When does the finite-range well (1 − 3r)² first bind in two dimensions, |m| = 1? Pointwise and averaged bounds

Take H = −∇² − g v(r) (ħ = 1, mass ½) in the continuum in two dimensions, with v(r) = (1 − 3r)² for r < 1 and v = 0 beyond. Bound states with |m| = 1 appear at g = g₁, g₂, …. Write the radial function at zero energy as r f, and bound g₁ by iterating from f₀ = 1 − 2r/3. Compare the start 1 − r²/2, and the case of |m| = 2.

Bounds are rounded outwards (lower ones down, upper ones up), and Temple's parameter ρ is rounded down. Errors and gaps come from the printed numbers.

Let h = Gf be the bounded solution of −h″ − 3h′/r = v f on r ≤ 1 with h′(1) = −2h(1), which joins on to the radial function 1/r outside. G has a positive kernel and eigenvalues 1/gⱼ, so g₁ lies between the extremes of f/Gf for any positive f (Collatz–Wielandt). Put fₙ₊₁ = Gfₙ.

v f₀ = 1 − 20r/3 + 13r² − 6r³
f₁ = 59/360 − r²/8 + 4r³/9 − 13r⁴/24 + 6r⁵/35
f₀/f₁ has its minimum (1/3)/(19/168) = 56/19 ≈ 2.9474 at r = 1, and has its maximum 1/(59/360) = 360/59 ≈ 6.1017 at r = 0. Indeed f₀ − (56/19)f₁ = (1 − r)²(442 + 314r + 501r² − 432r³)/855 ≥ 0.
v f₁ = 59/360 − 59r/60 + 27r²/20 + 43r³/36 − 13r⁴/3 + 1039r⁵/140 − 1653r⁶/280 + 54r⁷/35
f₂ = 4799/94080 − 59r²/2880 + 59r³/900 − 9r⁴/160 − 43r⁵/1260 + 13r⁶/144 − 1039r⁷/8820 + 1653r⁸/22400 − 6r⁹/385
f₁/f₂ has its minimum (19/168)/(40349/1108800) = 125400/40349 ≈ 3.1079 at r = 1, and has its maximum (59/360)/(4799/94080) = 46256/14397 ≈ 3.2129 at r = 0. Then f₃ is found in the same way, but not written out.

G is symmetric, so aᵢ₊ⱼ = ∫₀¹ r³ v fᵢ fⱼ dr depends only on i + j, and each aₖ/aₖ₊₁ is a Rayleigh quotient above g₁.
a₀ = 1/4 − 22/15 + 157/54 − 44/21 + 1/2 = 361/3780 ≈ 0.09550265
a₁ = 30319/997920 ≈ 0.03038219, a₀/a₁ = 95304/30319 ≈ 3.143375
a₂ ≈ 0.0097195297, a₁/a₂ ≈ 3.125891
a₃ ≈ 0.0031106253, a₂/a₃ ≈ 3.124622
a₄ ≈ 0.00099555212, a₃/a₄ ≈ 3.124523

Temple's inequality needs a number ρ ≤ g₂. Here Tr G = ∫₀¹ r v dr/2 = 3/8 = 0.375, so g₁ ≤ a₁/a₂ ≤ 3.126 gives g₂ ≥ 1/(3/8 − 1/3.126) ≥ 18.1. With ρ = 18.1, g₁ ≥ (ρaₖ₊₁ − aₖ)/(ρaₖ₊₂ − aₖ₊₁) if the numerator is positive, and k = 0 gives about 0.454415/0.145541. The row for fₙ gives the extremes of fₙ₋₁/fₙ, and then Temple's lower and Rayleigh's upper bound from the unrounded moments up to a₂ₙ, each pair with its relative gap.

iterate | least ratio | greatest | gap/g₁ | Temple | Rayleigh | gap/g₁
f₁ | 2.94 | 6.11 | 101% | 3.1222 | 3.1259 | 0.12%
f₂ | 3.107 | 3.213 | 3.4% | 3.124501 | 3.1245228 | 0.00070%
f₃ | 3.1230 | 3.1294 | 0.20% | 3.124514002 | 3.124514137 | 4.3×10⁻⁶%

A validated node count gives 3.124514080 < g₁ < 3.124514081, and g₂ ≈ 38.62. Measured from the middle of that interval, the last step divided the least ratio's error by 12 and Rayleigh's by 150. Knowing g₂ ≥ 38.6 would raise Temple's bound at f₂ to 3.124513997, and cut its error from 0.00042% to 2.7×10⁻⁶%.

Starting instead from f₀ = 1 − r²/2:
v f₀ = 1 − 6r + 17r²/2 + 3r³ − 9r⁴/2
f₁ = 19/80 − r²/8 + 2r³/5 − 17r⁴/48 − 3r⁵/35 + 3r⁶/32
f₀/f₁ has its minimum (1/2)/(559/3360) = 1680/559 ≈ 3.0054 at r = 1, and has an interior maximum just below 4.22 at r ≈ 0.011. Indeed f₀ − (1680/559)f₁ = (1 − r)²(320 + 640r + 821r² − 342r³ − 315r⁴)/1118 ≥ 0.
v f₁ = 19/80 − 57r/40 + 161r²/80 + 23r³/20 − 931r⁴/240 + 1579r⁵/280 − 2889r⁶/1120 − 747r⁷/560 + 27r⁸/32
f₂ = 422477/5644800 − 19r²/640 + 19r³/200 − 161r⁴/1920 − 23r⁵/700 + 931r⁶/11520 − 1579r⁷/17640 + 2889r⁸/89600 + 83r⁹/6160 − 9r¹⁰/1280
f₁/f₂ has its minimum (559/3360)/(529/9900) = 92235/29624 ≈ 3.1135 at r = 1, and has its maximum (19/80)/(422477/5644800) = 1340640/422477 ≈ 3.1733 at r = 0.
a₀ = 1/4 − 6/5 + 4/3 + 6/7 − 35/32 − 1/6 + 9/40 = 689/3360 ≈ 0.2050595
a₁ = 1887377/28828800 ≈ 0.06546846, a₀/a₁ = 5911620/1887377 ≈ 3.132188
a₂ ≈ 0.02094927, a₁/a₂ ≈ 3.125095
So a₁/a₂ gives g₁ ≤ 3.12510, an error of 0.019% instead of 0.044%, and f₁/f₂ lies between 3.113 and 3.174, a gap of 2.0% instead of 3.4%.

For |m| = 2, the radial function is r²f, −h″ − 5h′/r = v f with h′(1) = −4h(1), and aᵢ₊ⱼ = ∫₀¹ r⁵ v fᵢ fⱼ dr. From f₀ = 1 − 4r/5:
v f₀ = 1 − 34r/5 + 69r²/5 − 36r³/5
f₁ = 73/1200 − r²/12 + 34r³/105 − 69r⁴/160 + 4r⁵/25
f₀/f₁ has its minimum (1/5)/(101/3360) = 672/101 ≈ 6.6535 at r = 1, and has its maximum 1/(73/1200) = 1200/73 ≈ 16.438 at r = 0. Indeed f₀ − (672/101)f₁ = (1 − r)²(1503 + 986r + 1869r² − 2688r³)/2525 ≥ 0.
v f₁ = 73/1200 − 73r/200 + 557r²/1200 + 173r³/210 − 3499r⁴/1120 + 15853r⁵/2800 − 3873r⁶/800 + 36r⁷/25
f₂ = 30613/3763200 − 73r²/14400 + 73r³/4200 − 557r⁴/38400 − 173r⁵/9450 + 3499r⁶/67200 − 15853r⁷/215600 + 1291r⁸/25600 − 4r⁹/325
f₁/f₂ has its minimum (101/3360)/(742921/172972800) = 5199480/742921 ≈ 6.9987 at r = 1, and has its maximum (73/1200)/(30613/3763200) = 228928/30613 ≈ 7.4781 at r = 0.
a₀ = 1/6 − 38/35 + 481/200 − 152/75 + 72/125 = 247/7000 ≈ 0.03528571
a₁ = 1071661/216216000 ≈ 0.004956437, a₀/a₁ = 7629336/1071661 ≈ 7.119169
a₂ ≈ 0.000700494155, a₁/a₂ ≈ 7.075629
a₃ ≈ 0.0000990817931, a₂/a₃ ≈ 7.069857
a₄ ≈ 0.0000140162983, a₃/a₄ ≈ 7.069041
Tr G = 3/16 = 0.1875 and g₁ ≤ a₁/a₂ ≤ 7.076 allow ρ = 21.6. Temple's quotient at f₂ is about 0.00143967/0.000203670, so the moments give 7.06864 ≤ g₁ ≤ 7.06905, while f₁/f₂ lies between 6.998 and 7.48. These gaps are 0.0058% and 6.8% of the node count's g₁ ≈ 7.069.